Casimir inequalities for the spin-½ Heisenberg orthogonal-dimer chain

Each cell n ∈ ℤ has spins aₙ, bₙ, cₙ and dₙ of length ½ (ħ = 1), and

H = Σₙ [2 (aₙ·bₙ + aₙ·cₙ + bₙ·dₙ + cₙ·dₙ) + 3 (bₙ·cₙ + dₙ·aₙ₊₁)].

Bound the ground-state energy per cell, e, in exact rationals by adding angular momenta.

Averaged over n, let x = ⟨aₙ·bₙ + aₙ·cₙ + bₙ·dₙ + cₙ·dₙ⟩/4, y = ⟨bₙ·cₙ⟩ and z = ⟨dₙ·aₙ₊₁⟩, so that e = 8x + 3y + 3z. A block here is two groups of spins, with one coupling inside each and one between them. The pairs in a group of total length A add up to [A(A + 1) − Σs(s + 1)]/2, and groups of lengths A ≥ B have a scalar product in [−B(A + 1), AB]. A block's lowest level, averaged over its images under the lattice's symmetries, is a linear inequality on the means, and a linear program combines these.

Single bonds give x ≥ −3/4, y ≥ −3/4 and z ≥ −3/4, so e ≥ −6 − 9/4 − 9/4 = −21/2 = −10.5.

Blocks of three spins:
- (a₁ + b₁ + c₁)² ≥ 3/4 (spin ½ or more) puts its three pairs' sum at or above (3/4 − 3×3/4)/2, so 2x + y ≥ −3/4 (the last optimum had −9/4).
- d₁·(c₁ + a₂) ≥ −½×(1 + 1), so x + z ≥ −1 (was −3/2).
Then e = 3(2x + y) + 2(x + z) + z ≥ −9/4 − 2 − 3/4 = −5. An optimal point is x = −1/4, y = −1/4, z = −3/4. Such blocks of four, five or six gain nothing in x, y and z alone.

Bring in the uncoupled p = ⟨bₙ·aₙ₊₁ + cₙ·aₙ₊₁ + dₙ·bₙ₊₁ + dₙ·cₙ₊₁⟩/4, which must cancel in the end:
- With b₁ + c₁ + a₂ of length ½ or 3/2, 3 d₁·(b₁ + c₁ + a₂) + b₁·c₁ + b₁·a₂ + c₁·a₂ is at least −9/4 − 3/4 = −3 or −15/4 + 3/4 = −3, so 6x + y + 3z + 2p ≥ −3.
- (c₁ + d₁ + a₂)² ≥ 3/4 (spin ½ or more) puts its three pairs' sum at or above (3/4 − 3×3/4)/2, so x + z + p ≥ −3/4.
- With b₁ + c₁ of length 0 or 1, −2 a₂·(b₁ + c₁) + b₁·c₁ is at least 0 − 3/4 = −3/4 or −1 + 1/4 = −3/4, so y − 4p ≥ −3/4.
Then e = 2(2x + y) + (1/3)(6x + y + 3z + 2p) + 2(x + z + p) + (2/3)(y − 4p) ≥ −3/2 − 1 − 3/2 − 1/2 = −9/2 = −4.5. An optimal point is x = 0, y = −3/4, z = −3/4, p = 0.

All two-group blocks of up to six among seven consecutive spins (ordered a₁, b₁, c₁, d₁, a₂, …), with 11 unknowns, stay at −9/2. The uncoupled p was picked with hindsight, by trying subsets of the means in this program's certificate.

From above, take products of blocks in which two groups at full length are coupled to their least total spin. The projection theorem gives the moments, and a bond between blocks has their product. Periods of 1 and 2 cells were searched.
- Single spins, repeated every two cells: point a₁, d₁, b₂, c₂ up and b₁, c₁, a₂, d₂ down. Then x = −1/4, y = 1/4 and z = −1/4, so e ≤ −2.
- Pairs, repeated every cell: couple b₁ with c₁ to a singlet, so that ⟨b₁·c₁⟩ = −3/4; likewise d₁ with a₂. Then x = 0, y = −3/4 and z = −3/4, so e ≤ −9/2 = −4.5.

The bounds meet: e = −9/2 exactly, and the last trial state is a ground state. Every ground state has 2x + y = −3/4, x + z + p = −3/4, y − 4p = −3/4 and 6x + y + 3z + 2p = −3.

With coupling J on the y and z bonds, e = 8x + Jy + Jz. Keep to coupled pairs. Other blocks then matter too:
- a₁·(b₁ + c₁) ≥ −½×(1 + 1), so x ≥ −1/2.
- d₁·(b₁ + c₁ + a₂) ≥ −½×(3/2 + 1), so 2x + z ≥ −5/4.

J | optimal x, y, z | e ≥
0 to 2 | −1/2, 1/4, −1/4 | −4
2 to 4 | −1/4, −1/4, −3/4 | −2 − J
4 to 8 | 0, −3/4, −3/4 | −(3/2)J

The trial state that gave −9/2 now has energy −(3/2)J, so it is a ground state for 4 ≤ J ≤ 8.